When does the tail (r − 1)²/r⁶ outside a hard core first bind in two dimensions, |m| = 1? Pointwise and averaged bounds

Take H = −∇² − g v(r) (ħ = 1, mass ½) in the continuum in two dimensions, with v(r) = (r − 1)²/r⁶ outside a hard core at r = 1, where the wavefunction vanishes. Bound states with |m| = 1 appear at g = g₁, g₂, …. Write the radial function at zero energy as f/r, and bound g₁ by iterating from f₀ = 1. Compare the start 1 − 1/r⁴, and the case of |m| = 2.

Bounds are rounded outwards (lower ones down, upper ones up), and Temple's parameter ρ is rounded down. Errors and gaps come from the printed numbers.

Let h = Gf be the bounded solution of −h″ + h′/r = v f with h(1) = 0. G has a positive kernel and eigenvalues 1/gⱼ, so g₁ lies between the extremes of f/Gf for any positive f (Collatz–Wielandt). Put fₙ₊₁ = Gfₙ.

v f₀ = 1/r⁴ − 2/r⁵ + 1/r⁶
f₁ = 1/30 − 1/(8r²) + 2/(15r³) − 1/(24r⁴)
f₀/f₁ has its minimum 1/(1/30) = 30 at r = ∞, and diverges at r = 1.
v f₁ = 1/(30r⁴) − 1/(15r⁵) − 11/(120r⁶) + 23/(60r⁷) − 13/(30r⁸) + 13/(60r⁹) − 1/(24r¹⁰)
f₂ = 451/604800 − 1/(240r²) + 1/(225r³) + 11/(2880r⁴) − 23/(2100r⁵) + 13/(1440r⁶) − 13/(3780r⁷) + 1/(1920r⁸)
f₁/f₂ has its minimum (1/30)/(451/604800) = 20160/451 ≈ 44.701 at r = ∞, and has its maximum, from the slopes, (1/60)/(17/75600) = 1260/17 ≈ 74.118 at r = 1. Then f₃ and f₄ are found in the same way, but not written out.

G is symmetric, so aᵢ₊ⱼ = ∫₁^∞ v fᵢ fⱼ dr/r depends only on i + j, and each aₖ/aₖ₊₁ is a Rayleigh quotient above g₁.
a₀ = 1/4 − 2/5 + 1/6 = 1/60 ≈ 0.01666667
a₁ = 1/120 − 1/75 − 11/720 + 23/420 − 13/240 + 13/540 − 1/240 = 17/75600 ≈ 0.0002248677, a₀/a₁ = 1260/17 ≈ 74.11765
a₂ = 1837/471744000 ≈ 3.894061×10⁻⁶, a₁/a₂ = 106080/1837 ≈ 57.74633
a₃ ≈ 7.0659136×10⁻⁸, a₂/a₃ = 432833940/7853927 ≈ 55.11051
a₄ ≈ 1.2971084×10⁻⁹, a₃/a₄ ≈ 54.47435

Temple's inequality needs a number ρ ≤ g₂. Here Tr G = ∫₁^∞ r v (1 − 1/r²) dr/2 = 1/30 ≈ 0.033333, so g₁ ≤ a₁/a₂ ≤ 57.75 gives g₂ ≥ 1/(1/30 − 1/57.75) ≥ 62.4. Likewise Tr G² = 23/60480 ≈ 0.00038029 gives g₂ ≥ 111. With ρ = 111, g₁ ≥ (ρaₖ₊₁ − aₖ)/(ρaₖ₊₂ − aₖ₊₁) if the numerator is positive, and k = 0 gives about 0.00829365/0.000207373. The row for fₙ gives the extremes of fₙ₋₁/fₙ, and then Temple's lower and Rayleigh's upper bound from the unrounded moments up to a₂ₙ, each pair with its relative gap.

iterate | least ratio | greatest | gap/g₁ | Temple | Rayleigh | gap/g₁
f₁ | 30.0 | none | open | 39.9 | 57.8 | 33%
f₂ | 44.7 | 74.2 | 54% | 53.86 | 54.48 | 1.1%
f₃ | 50.8 | 57.8 | 13% | 54.205 | 54.253 | 0.089%
f₄ | 53.1 | 55.12 | 3.7% | 54.2299 | 54.2339 | 0.0074%

A validated node count gives 54.23215 < g₁ < 54.23216, and g₂ ≈ 184.0. Measured from the middle of that interval, the last step divided the least ratio's error by 3.0 and Rayleigh's by 12. Knowing g₂ ≥ 184 would raise Temple's bound at f₂ to 54.206, and cut its error from 0.69% to 0.048%.

Starting instead from f₀ = 1 − 1/r⁴:
v f₀ = 1/r⁴ − 2/r⁵ + 1/r⁶ − 1/r⁸ + 2/r⁹ − 1/r¹⁰
f₁ = 2/63 − 1/(8r²) + 2/(15r³) − 1/(24r⁴) + 1/(48r⁶) − 2/(63r⁷) + 1/(80r⁸)
f₀/f₁ has its minimum 1/(2/63) = 63/2 = 31.5 at r = ∞, and has its maximum, from the slopes, 4/(1/72) = 288 at r = 1. Indeed f₀ − (63/2)f₁ = z²(1 − z)(630 − 42z + 8z² + 8z³ − 97z⁴ + 63z⁵)/160 ≥ 0, with z = 1/r.
v f₁ = 2/(63r⁴) − 4/(63r⁵) − 47/(504r⁶) + 23/(60r⁷) − 13/(30r⁸) + 13/(60r⁹) − 1/(48r¹⁰) − 37/(504r¹¹) + 61/(630r¹²) − 143/(2520r¹³) + 1/(80r¹⁴)
f₂ = 27787/39916800 − 1/(252r²) + 4/(945r³) + 47/(12096r⁴) − 23/(2100r⁵) + 13/(1440r⁶) − 13/(3780r⁷) + 1/(3840r⁸) + 37/(49896r⁹) − 61/(75600r¹⁰) + 1/(2520r¹¹) − 1/(13440r¹²)
f₁/f₂ has its minimum (2/63)/(27787/39916800) = 1267200/27787 ≈ 45.604 at r = ∞, and has its maximum, from the slopes, (1/72)/(17/83160) = 1155/17 ≈ 67.941 at r = 1.
a₀ = 1/4 − 2/5 + 1/6 − 1/4 + 4/9 − 1/5 + 1/12 − 2/13 + 1/14 = 197/16380 ≈ 0.01202686
a₁ = 3163/16964640 ≈ 0.0001864466, a₀/a₁ = 2652408/41119 ≈ 64.50565
a₂ ≈ 3.295565×10⁻⁶, a₁/a₂ ≈ 56.57501
So a₁/a₂ gives g₁ ≤ 56.6, an error of 4.4% instead of 6.6%, and f₁/f₂ lies between 45.6 and 68.0, a gap of 41% instead of 54%.

For |m| = 2, the radial function is f/r², −h″ + 3h′/r = v f with h(1) = 0, and aᵢ₊ⱼ = ∫₁^∞ v fᵢ fⱼ dr/r³. From f₀ = 1:
v f₀ = 1/r⁴ − 2/r⁵ + 1/r⁶
f₁ = 13/672 − 1/(12r²) + 2/(21r³) − 1/(32r⁴)
f₀/f₁ has its minimum 1/(13/672) = 672/13 ≈ 51.692 at r = ∞, and diverges at r = 1.
v f₁ = 13/(672r⁴) − 13/(336r⁵) − 43/(672r⁶) + 11/(42r⁷) − 205/(672r⁸) + 53/(336r⁹) − 1/(32r¹⁰)
f₂ = 8527/37255680 − 13/(8064r²) + 13/(7056r³) + 43/(21504r⁴) − 11/(1890r⁵) + 41/(8064r⁶) − 53/(25872r⁷) + 1/(3072r⁸)
f₁/f₂ has its minimum (13/672)/(8527/37255680) = 720720/8527 ≈ 84.522 at r = ∞, and has its maximum, from the slopes, (1/168)/(107/3725568) = 22176/107 ≈ 207.25 at r = 1.
a₀ = 1/6 − 2/7 + 1/8 = 1/168 ≈ 0.005952381
a₁ = 13/4032 − 13/2352 − 43/5376 + 11/378 − 41/1344 + 53/3696 − 1/384 = 107/3725568 ≈ 0.00002872045, a₀/a₁ = 22176/107 ≈ 207.2523
a₂ ≈ 2.017018×10⁻⁷, a₁/a₂ = 9347520/65647 ≈ 142.3907
a₃ ≈ 1.556614×10⁻⁹, a₂/a₃ ≈ 129.5773
a₄ ≈ 1.239716×10⁻¹¹, a₃/a₄ ≈ 125.5621
Tr G³ ≈ 5.8253×10⁻⁷ and g₁ ≤ a₁/a₂ ≤ 142.4 allow ρ = 161. Temple's quotient at f₂ is about (4.89131×10⁻⁸)/(4.39329×10⁻¹⁰), so the moments give 111 ≤ g₁ ≤ 125.6, while f₁/f₂ lies between 84 and 208. These gaps are 12% and 101% of the node count's g₁ ≈ 123.1.